The scattering length of the finite-range potential (1 − r²)/r^(3/2) in the s wave, bounded by its Born series

In the continuum in three dimensions, H = −∇² + g v(r) (ħ = 1, mass ½), with v(r) = (1 − r²)/r^(3/2) for r < 1 and v = 0 beyond. At zero energy and ℓ = 0 the radial function R approaches 1 − a/r. How tightly do N Born terms confine a at g = −0.7 and g = 30, and what changes with ℓ = 1?

Bounds are rounded outwards (lower ones down, upper ones up), as is the limit on the eigenvalues x, but coefficients in formulas go to the nearest. Percentages, except shares of μ, come from the printed numbers.

Expand R = Σ(−g)ⁿfₙ from the free solution f₀ = 1. Later orders are bounded and solve −fₙ₊₁″ − 2fₙ₊₁′/r = v fₙ with fₙ₊₁′(1) = −fₙ₊₁(1). Then a = m₀g − m₁g² + m₂g³ − …, with mₙ = fₙ₊₁(1).

v f₀ = 1/r^(3/2) − √r
f₁ = 8/5 − 4√r/3 + 4r^(5/2)/35
m₀ = 8/21 ≈ 0.3809524
v f₁ = 8/(5r^(3/2)) − 4/(3r) − 8√r/5 + 152r/105 − 4r³/35
f₂ = 2656/1575 − 32√r/15 + 2r/3 + 32r^(5/2)/175 − 38r³/315 + 2r⁵/525
m₁ = 2/7 ≈ 0.2857143
v f₂ = 2656/(1575r^(3/2)) − 32/(15r) + 2/(3√r) − 2656√r/1575 + 1216r/525 − 248r^(3/2)/315 − 32r³/175 + 28r^(7/2)/225 − 2r^(11/2)/525
f₃ = 103888/67375 − 10624√r/4725 + 16r/15 − 8r^(3/2)/45 + 10624r^(5/2)/55125 − 304r³/1575 + 992r^(7/2)/19845 + 16r⁵/2625 − 112r^(11/2)/32175 + 8r^(15/2)/133875
m₂ = 1029472/4385745 ≈ 0.2347314
m₃ ≈ 0.1970446, m₄ ≈ 0.1663944, m₅ ≈ 0.1407570, m₆ ≈ 0.1191324

These are moments of a positive measure μ on the eigenvalues x of the Birman–Schwinger kernel K = √v (−∇²)⁻¹ √v, and a = ∫ g dμ/(1 + gx). Here Tr K = 8/5 = 1.6 and Tr K² = 256/315 ≈ 0.81270, which exceeds each x², so 0 < x < 1/1.1. For g > −1.1, Jensen's inequality for dμ shows that (8g/21)/(1 + 3g/4) is below a for repulsion and above it for attraction. For x dμ it gives a ≤ 8g/21 − (2g²/7)/(1 + 514736g/626535). For (1 − 1.1x)dμ, whose mean is (m₁ − 1.1m₂)/(m₀ − 1.1m₁) ≈ 0.412646, it gives a ≥ 0.122080g/(1 + 0.412646g) + 0.258872g/(1 + 10g/11). With m₀m₂ − m₁² = 717356/92100645, m₀m₃ − m₁m₂ ≈ 0.0079985 and m₁m₃ − m₂² ≈ 0.0011996, the two-point Gauss rule sharpens the first formula to (8g/21 + 0.105494g²)/(1 + 1.02692g + 0.154021g²). Decimals are shown rounded, while these formulas, the Born sums and the bounds use unrounded ones. The tables use such rules for N moments, fixing nodes at the ends of the range as needed (Radau, Lobatto), and gaps are relative to a as found by direct integration.

At g = −0.7 the sector has no bound state, since 0.7 < 1.1:
N | Born sum | lower | upper | gap
1 | −0.2667 | −0.734 | −0.266 | 78%
2 | −0.4067 | −0.652 | −0.561 | 15%
3 | −0.4872 | −0.619 | −0.5961 | 3.8%
4 | −0.5345 | −0.6082 | −0.60280 | 0.90%
5 | −0.5625 | −0.60350 | −0.603075 | 0.070%
6 | −0.5790 | −0.603127 | −0.60309593 | 0.0052%
Direct integration (uncertified) gives −0.60309645, so the four-term sum misses by 11% and the Gauss rule by 0.049%.

At g = 30 the series diverges, its radius being below m₀/m₁ ≈ 1.333:
N | Born sum | lower | upper | gap
1 | 11.43 | 0.404 | 11.5 | 1640%
2 | −245.7 | 0.486 | 2.34 | 274%
3 | 6092 | 0.548 | 1.403 | 126%
4 | −153500 | 0.624 | 1.175 | 82%
5 | 3890000 | 0.630 | 0.762 | 20%
6 | −9.872×10⁷ | 0.665 | 0.750 | 13%
7 | 2.507×10⁹ | 0.666 | 0.687 | 3.1%
Direct integration (uncertified) gives 0.676, so the upper bound has 91% of the slack at N = 4. The hard sphere's a ≤ 1 beats the upper bound up to N = 4.

With ℓ = 1, R approaches r − a/r², R/r = Σ(−g)ⁿfₙ, f₀ = 1 and −fₙ₊₁″ − 4fₙ₊₁′/r = v fₙ with fₙ₊₁′(1) = −3fₙ₊₁(1):
v f₀ = 1/r^(3/2) − √r
f₁ = 8/15 − 4√r/7 + 4r^(5/2)/55
m₀ = 8/231 ≈ 0.03463203
v f₁ = 8/(15r^(3/2)) − 4/(7r) − 8√r/15 + 248r/385 − 4r³/55
f₂ = 928/5775 − 32√r/105 + r/7 + 32r^(5/2)/825 − 124r³/3465 + r⁵/550
m₁ = 5/1386 ≈ 0.003607504
v f₂ = 928/(5775r^(3/2)) − 32/(105r) + 1/(7√r) − 928√r/5775 + 1984r/5775 − 619r^(3/2)/3465 − 32r³/825 + 1303r^(7/2)/34650 − r^(11/2)/550
f₃ = 733028/20010375 − 3712√r/40425 + 8r/105 − 4r^(3/2)/189 + 3712r^(5/2)/317625 − 992r³/51975 + 2476r^(7/2)/315315 + 4r⁵/4125 − 2606r^(11/2)/3239775 + 2r^(15/2)/86625
m₂ = 16840/35378343 ≈ 0.0004759974
m₃ ≈ 0.00006843355
Now Tr K = 8/15 ≈ 0.53333 and Tr K² = 128/3465 ≈ 0.036941, so 0 < x < 1/5.2. For g > −5.2, (10285g/407598)/(1 + 6163g/86394) + 0.00939884g/(1 + 5g/26) ≤ a ≤ 8g/231 − (5g²/1386)/(1 + 6736g/51051). At g = −0.7 that is −0.0261943 ≤ a ≤ −0.0261899, around the integrated −0.026191719, a gap of 0.017% instead of 3.8%. The Gauss rule (8g/231 + 0.00290674g²)/(1 + 0.188099g + 0.00584921g²) gives a ≤ −0.026191691. Numerically, the largest x is 1/6.469 instead of 1/1.181, and its share of μ 50% instead of 85%.